²²Ne in the d5/2–s1/2 shell model with a surface delta force

²²Ne is modelled as two protons and four neutrons outside an inert ¹⁶O core, in the finite basis of the orbits 0d5/2 and 1s1/2 at ε = 0 and 0.9 MeV. They interact only through the surface delta force −4πA δ(Ω₁₂), with all radial integrals set to 1 and A = 0.7 MeV. Bound the ground-state energy E, the lowest of 252 levels.

Bounds are rounded outwards (lower ones down, upper ones up). Gaps come from the printed numbers.

Diagonal elements of the interaction V, in MeV:
d5/2–d5/2, J = 0…5: −2.10, −1.14, −0.48, −0.64, −0.20, −1.00
d5/2–s1/2, J = 2, 3: −0.56, −1.40 (T = 0) and −0.84, 0 (T = 1)
s1/2–s1/2, J = 0, 1: −0.70, −0.70
Between J = 0 pairs in d5/2, s1/2, V ≈ [−2.10, −1.21; −1.21, −0.70].

Average over all determinants of protons (d5/2)², neutrons (d5/2)⁴. Pair counts times means of the unrounded V, isospin 0 then 1, are (14/3)·(−0.900) + (31/3)·(−0.420) for d5/2–d5/2. With Σε = 0, this centroid, which E can't exceed, is about −8.54.

H is the sum over 15 pairs of V + (ε₁ + ε₂)/5, whose lowest eigenvalues, with their (J, T), are at least −2.719 (0, 1), −1.904 (3, 0), −1.660 (1, 0) and −1.212 (2, 1). So E ≥ 15·(−2.719) ≥ −40.79. By Yang's bound one pair state holds at most 6·12/(2·16) = 9/4 pairs, so filling the multiplets gives E ≥ (27/4)·(−2.719) + (33/4)·(−1.904) ≥ −34.07.

Minimizing ⟨H⟩ over two-body density matrices that obey necessary conditions gives a lower bound. Coupled to good angular momentum, the matrix has 16 entries, with ⟨T²⟩ ≥ 2. D, Q and G require ⟨O†O⟩ ≥ 0 for O = aa, a†a† and a†a, and T1 and T2 require ⟨O†O + OO†⟩ ≥ 0 for a†a†a† and a†a†a, in blocks labelled by the rank and isospin of O. Where a row's optimum clearly violates a block not yet imposed, one is named. The last row gives up isospin averaging, to fix exactly Z = 2 valence protons.
conditions | blocks, largest size | E ≥ | gap | violated eigenvalue | time
D | 8, 2 | −40.78 | 368% | G(1, 0): −1.6 | 20 ms
DQ | 16, 2 | −40.78 | 368% | G(1, 0): −1.6 | 20 ms
DG | 20, 3 | −18.41 | 43% | T2(3/2, 1/2): −0.18 | 30 ms
DQG | 28, 3 | −18.41 | 43% | T2(3/2, 1/2): −0.18 | 40 ms
+T1 | 40, 6 | −18.19 | 40% | T2(3/2, 1/2): −0.20 | 80 ms
+T2 | 55, 18 | −16.04 | 8.9% | – | 0.1 s
+sharp Z | 62, 36 | −15.65 | 3.2% | – | 0.3 s
From above, Hartree–Fock (80 ms) gives −13.38 and diagonalization (252 states, 20 ms) gives −15.43. So −15.65 ≤ E ≤ −15.43 MeV, with the lower bound from the +sharp Z row, whose own certificate isn't printed. Gaps to that upper bound are shares of 6.89 MeV, the trial state's gain below the centroid.

In the trial state, the DQG certificate's squares make up its gap of 2.98 MeV (G 80%, D 20%). Of its 12 G blocks, these matter most. Listed, from unrounded values, are the lowest eigenvalue at the DQ optimum, the MeV lost if the block is dropped, its squares' value in the trial state, and the main transitions in its leading square.
block | eigenvalue | loss | value | transitions
(1, 0) | −1.59 | 2.9 | 0.05 | 99% d5/2→d5/2
(3, 0) | −1.59 | 2.0 | 0.51 | 46% s1/2→d5/2, 32% d5/2→s1/2, 22% d5/2→d5/2
(3, 1) | −0.26 | 0.70 | 1.16 | 47% d5/2→d5/2, 33% s1/2→d5/2, 20% d5/2→s1/2
(1, 1) | −0.26 | 0.39 | 0.64 | 55% s1/2→s1/2, 45% d5/2→d5/2

The orbits' occupations (uncertified), and the number of pairs in the fullest J = 0 isotriplet, with I the total spin:
optimum | d5/2 | s1/2 | pairs | ⟨I²⟩
DQ | 4.76 | 1.24 | 15.00 | −170.4
DQG | 4.77 | 1.23 | 2.43 | 0.0
+T1 | 4.74 | 1.26 | 2.44 | 0.0
+T2 | 5.02 | 0.98 | 1.98 | 0.2
Hartree–Fock | 5.00 | 1.00 | 1.02 | 14.4
diagonalization | 5.00 | 1.00 | 2.03 | 0

The lowest level of each of these spins, with the same H, has these two lower bounds and upper bound:
I | DQG | +T2, proton number fixed exactly | E ≤
0 | −18.41 | −15.65 | −15.43
2 | −18.22 | −15.19 | −14.45
4 | −17.44 | −14.00 | −13.00
6 | −15.80 | −11.91 | −10.82
8 | −13.06 | −8.66 | −8.44
Above the I = 0 level, I = 2 lies at 0.24 to 1.20, I = 4 lies at 1.43 to 2.65 and I = 6 lies at 3.52 to 4.83 MeV, and I = 8 lies above it too.